Completing the square for a sextic single well

(a) A particle on the line has H = −d²/dx² + V with V = x⁶/2 − x/4 (ħ²/2m = 1). E₀ is its lowest energy. Bound E₀ from below by factorizing H, and from above by a trial state.
(b) As in (a), with V = x⁶/2 − x.

Bounds are rounded outwards (lower ones down, upper ones up). Gaps, and the percentages by which bounds miss, come from the rounded numbers as printed.

(a) For real W(x), integrating ‖ψ′ + Wψ‖² by parts gives H = A†A + U, with A = d/dx + W and U = V + W′ − W². As A†A ≥ 0, E₀ ≥ inf U, and a number lies under U if the difference can be written with no negative term.

With W = ax, U = x⁶/2 − a²x² − x/4 + a, and inf U is largest near a = 0.735. For W = x/2,
  W′ = 1/2 and W² = x²/4
  U = x⁶/2 − x²/4 − x/4 + 1/2
  U − 1/4 = x⁶/2 − x²/4 − x/4 + 1/4 = (x − 3/4)²[(1/2)x²(x + 3/4)² + (9/16)(x + 3/4)² + 13/256] + (89/512)(x − 1/2)² ≥ 0
so E₀ ≥ 1/4 = 0.25.

With W = bx³ + ax, U = (1/2 − b²)x⁶ − 2abx⁴ + (3b − a²)x² − x/4 + a, and inf U is largest near a = 0.823 and b = 0.461. For W = 7x³/16 + 13x/16,
  W′ = 21x²/16 + 13/16 and W² = 49x⁶/256 + 91x⁴/128 + 169x²/256
  U = 79x⁶/256 − 91x⁴/128 + 167x²/256 − x/4 + 13/16
  U − 39/50 = (x − 1)²[(79/256)(x² + x − 1/4)² + (31/512)(x − 17/62)² + 941/126976] + x²/32 + 1/800 ≥ 0
so E₀ ≥ 39/50 = 0.78.

Upper bound. The mean energy of any trial state is at least E₀. Take ψ = φ = e^(−3x²/4), so that ψ′/φ = −3x/2. Averaging over the normalized φ², x is Gaussian with mean 0 and variance 1/3, so ⟨x⟩ = 0, ⟨x²⟩ = 1/3 and ⟨x⁶⟩ = 5/9. Then
  kinetic = ⟨9x²/4⟩ = 3/4
  potential = ⟨x⁶/2 − x/4⟩ = 5/18
and E₀ ≤ 3/4 + 5/18 = 37/36 < 1.028.

So 0.780 ≤ E₀ ≤ 1.028, a gap of 23% of the zero-point energy (1.08). Numerically (uncertified) E₀ ≈ 0.9542. On the same scale the lower bounds 0.250 and 0.780 miss it by 65% and 16%, and the upper by 6.8%. In the numerical state, and for the last W, ⟨A†A⟩ makes up 9% of E₀ − 39/50 and ⟨U − 39/50⟩ the other 91%.

(b) With W = ax², U = x⁶/2 − a²x⁴ + (2a − 1)x, and inf U is largest near a = 0.500. For W = x²/2,
  W′ = x and W² = x⁴/4
  U = x⁶/2 − x⁴/4
  U + 1/108 = x⁶/2 − x⁴/4 + 1/108 = (x² − 1/3)²(x²/2 + 1/12) ≥ 0
so E₀ ≥ −1/108 > −0.010.

With W = bx³ + ax, U = (1/2 − b²)x⁶ − 2abx⁴ + (3b − a²)x² − x + a, and inf U is largest near a = 0.608 and b = 0.578. For W = x³/2 + 5x/8,
  W′ = 3x²/2 + 5/8 and W² = x⁶/4 + 5x⁴/8 + 25x²/64
  U = x⁶/4 − 5x⁴/8 + 71x²/64 − x + 5/8
  U − 8/25 = x⁶/4 − 5x⁴/8 + 71x²/64 − x + 61/200 = (x − 1)²[(x − 1/3)²[(1/4)(x + 4/3)² + 293/3096] + (1/387)(x + 41/6)²] + (175/576)(x − 16/25)² ≥ 0
so E₀ ≥ 8/25 = 0.32.

Upper bound. Take ψ = φ = e^(−(x − 1/4)²), so that ψ′/φ = 1/2 − 2x. Averaging over the normalized φ², x is Gaussian with mean 1/4 and variance 1/4, so ⟨x⟩ = 1/4, ⟨x²⟩ = 5/16 and ⟨x⁶⟩ = 1741/4096. Then
  kinetic = ⟨4x² − 2x + 1/4⟩ = 5/4 − 1/2 + 1/4 = 1
  potential = ⟨x⁶/2 − x⟩ = 1741/8192 − 1/4 = −307/8192
and E₀ ≤ 1 − 307/8192 = 7885/8192 < 0.97.

So 0.32 ≤ E₀ ≤ 0.97, a gap of 43% of the zero-point energy (1.50). Numerically (uncertified) E₀ ≈ 0.830. On the same scale the lower bounds −0.010 and 0.32 miss it by 56% and 34%, and the upper by 9.3%. In the numerical state, and for the last W, ⟨A†A⟩ makes up 23% of E₀ − 8/25 and ⟨U − 8/25⟩ the other 77%.